Is HOK linear or bent?

Let ρ be the departure of the H–O–K angle of HOK from 180°, in radians, and model the bend as motion in a whole plane with radius ρ. In cm⁻¹,

H = −20.6∇² + V, V = 1647ρ² − 431ρ⁴ + 101ρ⁶.

V was fitted to CCSD(T)/def2-TZVPP energies along a relaxed scan to ρ = 1.4 (rms error 2 cm⁻¹), and K = 20.6 comes from the mass-weighted length of that path's inner part; the rounded numbers define H. Its levels E(n, ℓ) have n radial nodes and angular momentum ℓ. Bound γ = 1 − 4[E(0,1) − E(0,0)]/[E(1,0) − E(0,0)], which is −1 for a harmonic linear molecule and +1 for a rigidly bent one. All claims are about this model, not about experiment.

Bounds, including derived ones, are rounded outwards (lower ones down, upper ones up). Slacks come from the printed numbers.

V is lowest at 180°, with harmonic quantum 2√(20.6·1647) = 368.4. Put t = ρ². The uncertainty relation in sector ℓ is ⟨−∇²⟩⟨t⟩ ≥ (ℓ + 1)², so a line under V(t) gives a bound. V exceeds its tangent at t = b by (−431 + 202b + 101t)(t − b)², which is nonnegative only for b ≥ 2.13. For ℓ = 0, b = 2.134 gives −0.31 + 2√(20.6·1187.3407), so E(0,0) ≥ 312. For ℓ = 1, b = 2.134 gives −0.31 + 4√(20.6·1187.3407), so E(0,1) ≥ 625. For ℓ = 2, b = 2.134 gives −0.31 + 6√(20.6·1187.3407), so E(0,2) ≥ 938.

From above, the radial function ρ^p exp(−kt) has ⟨tʲ⟩ = (p + 1)…(p + j)/(2k)ʲ and kinetic energy 2Kk(1 + ℓ²/p), or 2Kk at ℓ = 0. For ℓ = 0, p = 0 and k = 4.22 give kinetic energy 173.8640 and ⟨V⟩ = 195.1422 − 12.1010 + 1.0080, so E(0,0) ≤ 357.914. For ℓ = 1, p = 1 and k = 4.1 give kinetic energy 337.840 and ⟨V⟩ = 401.707 − 38.459 + 4.396, so E(0,1) ≤ 705.49. For ℓ = 2, p = 2 and k = 3.99 give kinetic energy 493.164 and ⟨V⟩ = 619.173 − 81.218 + 11.925, so E(0,2) ≤ 1043.05.

Barta's bound, the least local energy Hψ/ψ of a nodeless radial function, can follow the shape of V. The function exp(−1.5418t)(1 + 0.2t)^(−14) has local energy

(357.764 + 144.477t + 12.2414t² − 13.3551t³ + 23.16t⁴ + 4.04t⁵)/(1 + 0.2t)²,

which dips to 357.7643 at t = 0 and 357.7598 at t = 0.42. The table gives its minimum, checked by Sturm's theorem, and each bound's slack, which is its distance to the opposite bound in the last row of the final table, relative to the zero-point energy 357.9.

ℓ | Barta's function | bound | slack | slack of the tangent | slack from above
0 | exp(−1.5418t)(1 + 0.2t)^(−14) | 357.759 | 0.025% | 13% | 0.018%
1 | ρ exp(−1.029t)(1 + 0.171t)^(−19) | 704.98 | 0.094% | 22% | 0.049%
2 | ρ² exp(−2.1052t)(1 + 0.264t)^(−8) | 1042.39 | 0.10% | 29% | 0.081%

E(1,0) has a node, so Barta's bound does not reach it. Write V = −833.976 + 1528.47ρ² + (114.4 + 101ρ²)(ρ² − 2.7)², and replace the square of R = ρ² − 2.7 by RPR ≤ R², where P projects on N states of the oscillator in front (and likewise for ρR, with ρ times those states), as Bazley and Fox do. That lowers every level and leaves a finite matrix. With Ritz values from above, in N + 2 states:

N | E(0,0) | E(0,1) | E(0,2) | E(1,0) | γ | time
1 | [278, 358] | [622, 706] | [971, 1043] | [367, 1034] | [−190, 0] | 10 ms
2 | [357.805, 357.851] | [705.244, 705.316] | [1042.696, 1042.760] | [1004, 1034] | [−1.152, −1.054] | 10 ms
3 | [357.8488, 357.8503] | [705.3108, 705.3156] | [1042.747, 1042.760] | [1033.087, 1033.171] | [−1.05835, −1.05804] | 10 ms
4 | [357.85021, 357.85022] | [705.31555, 705.31557] | [1042.7594, 1042.7596] | [1033.152, 1033.171] | [−1.05814, −1.05807] | 20 ms
5 | [357.85021, 357.85022] | [705.31555, 705.31557] | [1042.7595, 1042.7596] | [1033.1699, 1033.1701] | [−1.05808, −1.05807] | 20 ms

So in this model HOK is close to the linear limit. E(1,0) − E(0,2), which is zero for an oscillator, lies in [−9.5897, −9.5894].

Gaps and ratios use the printed bounds unless stated. Intermediate decimals and uncertified values are each rounded from full precision. The verdict uses the row N = 5.